A lower bound worked in full for boron trifluoride (BF₃) with B–F1 at 1.6 Å, (4e, 4o)

The model geometry is planar D3h, with these bond lengths in Å: each B–F 1.31. From there B–F1 is set to 1.6 Å, the pieces moving rigidly. H is the Coulomb Hamiltonian of 4 electrons in the 4 natural orbitals of a ¹A₁ CASSCF/cc-pVDZ solution, with 14 inner orbitals (7 a₁, 2 b₁, 5 b₂) kept full.

Orbitals (C2v labels; main atomic weights):
1 (a₂): nonbonding π; F2/F3 2p 100%
2 (a₁): σ(B–F1); F1 2p 75%, B 2p 13%
3 (a₁): σ*(B–F1); B 2s 30%, B 2p 29%, F1 2p 18%, non-valence 15%
4 (b₁): π*(B–F); B 2p 59%, F2/F3 2p 9%, non-valence 31%

With E_pq = Σ_σ a†_pσ a_qσ, and leaving out the constant energy of the nuclei and inner orbitals, H = Σ h_pq E_pq + ½ Σ (pq|rs)(E_pq E_rs − δ_qr E_ps). The integrals below, rounded to whole millihartrees (mEh), define this finite model, whose lower bounds say nothing about the continuum. Those not related to them by permutation symmetry are zero.
h₁₁ = −1756, h₂₂ = −2034, h₃₃ = −1228, h₄₄ = −769, h₂₃ = −96
(11|11) = 562, (22|22) = 777, (33|33) = 732, (44|44) = 459, (11|22) = 246, (11|33) = 287, (11|44) = 474, (22|33) = 719, (22|44) = 288, (33|44) = 338
(13|13) = 1, (14|14) = 107, (23|23) = 216, (24|24) = 4, (34|34) = 12
(11|23) = −44, (12|13) = −1, (22|23) = 174, (23|33) = 107, (23|44) = −52, (24|34) = −6

Enclose its lowest singlet energy E by a trial state and a certificate short enough to check.

Energy bounds are rounded outwards (lower ones down, upper ones up), and floors on eigenvalues and the certificate's constant are rounded down. Gaps come from the printed energies.

The determinant Φ with occupations |2200⟩ has E₀ = 2h₁₁ + 2h₂₂ + (11|11) + (22|22) + 4(11|22) = −5257. These orthogonal functions have its spin:
E₃₂²Φ/2, with coupling to Φ (23|23) = 216, lies −2h₂₂ + 2h₃₃ − (22|22) + (33|33) − 4(11|22) + 4(11|33) − 2(13|13) = 1729 above it
E₄₁²Φ/2, with coupling to Φ (14|14) = 107, lies −2h₁₁ + 2h₄₄ − (11|11) + (44|44) − 4(11|22) + 4(22|44) − 2(24|24) = 2031 above it
On Φ and these, H − E₀ has the lower triangle [0; 216, 1729; 107, 0, 2031]. The coefficients 1, −0.12, −0.05 give E ≤ −5257 − 32.5649/1.0169 ≤ −5289.02. Full CI, which is numerically exact, gives E ≤ −5289.199, so the correlation energy E₀ − E is 32.199 mEh.

On 4 electrons, H is a sum over pairs of K = (h + h′)/3 + v, where h and h′ act on the pair's two electrons and v is their repulsion. A singlet has on average 3 singlet and 3 triplet pairs. Each costs at least K's lowest eigenvalue for its spin (the D condition). The normalized pair 11 has 2×(−1756)/3 + 562 = −608.7, and 12 has (−1756 − 2034)/3 + 246 ± 0. Here are K's blocks, as rounded lower triangles, each with a floor on its eigenvalues that was proved by exact elimination.
Singlet 11, 22, 23, 33, 44: [−608.7; 0, −579.0; −1.4, 200.8, −152.3; 1.0, 216.0, 106.1, −86.7; 107.0, 4.0, −8.5, 12.0, −53.7] ≥ −704.8
Singlet 12, 13: [−1017.3; −77.0, −706.7] ≥ −1035.4
Singlet 14: at least −260.7
Singlet 24, 34: [−642.3; −90.0, −315.7] ≥ −665.5
Triplet 12, 13: [−1017.3; −75.0, −708.7] ≥ −1034.6
Triplet 14: at least −474.7
Triplet 23: at least −584.4
Triplet 24, 34: [−650.3; −78.0, −339.7] ≥ −668.9
So E ≥ −3×1035.4 − 3×1034.6 = −6210.0, a gap of 2860% of the correlation energy.

Holes give the Q condition. The full shell has the Fock elements F₁₁ = −1756 + 562 + 2×246 + 2×287 − 1 + 2×474 − 107 = 712, F₂₂ = −2034 + 777 + 2×246 + 2×719 − 216 + 2×288 − 4 = 1029, F₃₃ = −1228 + 732 + 2×287 − 1 + 2×719 − 216 + 2×338 − 12 = 1963 and F₄₄ = −769 + 459 + 2×474 − 107 + 2×288 − 4 + 2×338 − 12 = 1767, and the energy tr(h + F) = −316. Its 4 holes have −F for h and the same repulsion, and form 3 singlet and 3 triplet pairs.
Singlet 11, 22, 23, 33, 44: [87.3; 0, 91.0; −1.4, 246.1, −62.3; 1.0, 216.0, 151.3, −576.7; 107.0, 4.0, −8.5, 12.0, −719.0] ≥ −734.8
Singlet 12, 13: [−334.3; −45.0, −603.7] ≥ −611.1
Singlet 14: at least −245.4
Singlet 24, 34: [−640.0; −58.0, −893.3] ≥ −906.0
Triplet 12, 13: [−334.3; −43.0, −605.7] ≥ −612.4
Triplet 14: at least −459.4
Triplet 23: at least −494.4
Triplet 24, 34: [−648.0; −46.0, −917.3] ≥ −925.0
So E ≥ −316 − 3×906.0 − 3×925.0 = −5809.0, a gap of 1614%.

Subtracting squares first does better. Let γ_pq = ⟨E_pq⟩ and Γ_pq,rs = Σ_στ ⟨a†_pσ a†_qτ a_sτ a_rσ⟩ = Γ_qp,sr = Γ_rs,pq in a real state, so that ⟨H⟩ = Σ h_pq γ_pq + ½ Σ (pr|qs) Γ_pq,rs. ‖B‖² is ⟨B†B⟩ summed over any spin components, P†_pq = a†_p↑a†_q↓ + a†_q↑a†_p↓ (one term if p = q), and σ_pq = a†_p σ a_q with Pauli's matrices.
s₁ = ‖P†₁₁ + 0.05P†₄₄‖² = 1.0025 − γ₁₁ − 0.0025γ₄₄ + 0.5Γ₁₁,₁₁ + 0.00125Γ₄₄,₄₄ + 0.05Γ₁₁,₄₄
s₂ = ‖σ₁₁ − 0.02σ₂₃‖² = 3γ₁₁ + 0.0012γ₃₃ − 3Γ₁₁,₁₁ − 0.0008Γ₂₃,₂₃ − 0.0004Γ₂₃,₃₂ + 0.04Γ₁₂,₁₃ + 0.08Γ₁₂,₃₁
s₃ = ‖P†₂₃ + 0.78P†₂₂ + 0.1P†₃₃‖² = 2.6184 − 1.6084γ₂₂ − 1.01γ₃₃ − 1.76γ₂₃ + 0.3042Γ₂₂,₂₂ + Γ₂₃,₂₃ + Γ₂₃,₃₂ + 0.005Γ₃₃,₃₃ + 1.56Γ₂₂,₂₃ + 0.078Γ₂₂,₃₃ + 0.2Γ₂₃,₃₃
s₄ = ‖σ₂₃ − 0.12σ₃₂ + 0.02σ₁₁‖² = 0.0012γ₁₁ + 0.0432γ₂₂ + 3γ₃₃ − 0.0012Γ₁₁,₁₁ − 2.0288Γ₂₃,₂₃ − 1.0144Γ₂₃,₃₂ − 0.0352Γ₁₂,₁₃ − 0.0704Γ₁₂,₃₁ + 0.72Γ₂₂,₃₃
s₅ = ‖P†₂₂ − 0.8P†₂₃ + 0.12P†₃₃‖² = 2.2944 − 1.64γ₂₂ − 0.6544γ₃₃ + 1.792γ₂₃ + 0.5Γ₂₂,₂₂ + 0.64Γ₂₃,₂₃ + 0.64Γ₂₃,₃₂ + 0.0072Γ₃₃,₃₃ − 1.6Γ₂₂,₂₃ + 0.12Γ₂₂,₃₃ − 0.192Γ₂₃,₃₃

In ⟨H⟩ − 1657.9s₁ − 185.4s₂ − 345.1s₃ − 211.4s₄ − 87s₅, these coefficients change:
constant: −1.0025×1657.9 − 2.6184×345.1 − 2.2944×87 ≥ −2765.27
γ₁₁: −1756 + 1657.9 − 3×185.4 − 0.0012×211.4 ≈ −654.55
γ₂₂: −2034 + 1.6084×345.1 − 0.0432×211.4 + 1.64×87 ≈ −1345.39
γ₃₃: −1228 − 0.0012×185.4 + 1.01×345.1 − 3×211.4 + 0.6544×87 ≈ −1456.94
γ₄₄: −769 + 0.0025×1657.9 ≈ −764.86
γ₂₃: −192 + 1.76×345.1 − 1.792×87 ≈ 259.47
Γ₁₁,₁₁: 281 − 0.5×1657.9 + 3×185.4 + 0.0012×211.4 ≈ 8.5
Γ₂₂,₂₂: 388.5 − 0.3042×345.1 − 0.5×87 ≈ 240.02
Γ₂₃,₂₃: 719 + 0.0008×185.4 − 345.1 + 2.0288×211.4 − 0.64×87 ≈ 747.26
Γ₂₃,₃₂: 216 + 0.0004×185.4 − 345.1 + 1.0144×211.4 − 0.64×87 ≈ 29.74
Γ₃₃,₃₃: 366 − 0.005×345.1 − 0.0072×87 ≈ 363.65
Γ₄₄,₄₄: 229.5 − 0.00125×1657.9 ≈ 227.43
Γ₁₁,₄₄: 107 − 0.05×1657.9 ≈ 24.11
Γ₁₂,₁₃: −88 − 0.04×185.4 + 0.0352×211.4 ≈ −87.97
Γ₁₂,₃₁: −2 − 0.08×185.4 + 0.0704×211.4 ≈ −1.95
Γ₂₂,₂₃: 348 − 1.56×345.1 + 1.6×87 ≈ −51.16
Γ₂₂,₃₃: 216 − 0.078×345.1 − 0.72×211.4 − 0.12×87 ≈ 26.43
Γ₂₃,₃₃: 214 − 0.2×345.1 + 0.192×87 ≈ 161.68
Sharing each, unrounded, among its equal moments gives new integrals, and a new K.
Singlet 11, 22, 23, 33, 44: [−419.36; 0, −416.89; −1.41, 24.99, −157.12; 1.00, 26.43, 175.49, −244.00; 24.11, 4.00, −8.49, 12.00, −55.05] ≥ −421.23
Singlet 12, 13: [−420.65; −1.72, −415.83] ≥ −421.21
Singlet 14: at least 107.86
Singlet 24, 34: [−411.42; −14.75, −390.60] ≥ −419.07
Triplet 12, 13: [−420.65; 0.23, −417.83] ≥ −420.67
Triplet 14: at least −106.14
Triplet 23: at least −216.60
Triplet 24, 34: [−419.42; −2.75, −414.60] ≥ −420.67
So E ≥ −2765.27 − 3×421.23 − 3×420.67 = −5290.97, a gap of 5.5%, and with the short trial state −5290.97 ≤ E ≤ −5289.02.

What each square buys, with the weights optimized afresh each time:
square | E ≥ with those up to it | E ≥ with all but it
s₁ | −5583 | −5594
s₂ | −5459.0 | −5553
s₃ | −5334.0 | −5456.6
s₄ | −5323.5 | −5328.8
s₅ | −5291.0 | −5323.5

A semidefinite program over all squares of aa, a†a† and a†a (DQG) certifies −5289.202 (a gap of 0.0093%, in 0.02 s). Adding T1 and T2′, the sums of two squares of cubic operators whose three-electron terms cancel, gives −5289.200 (within 0.002 mEh).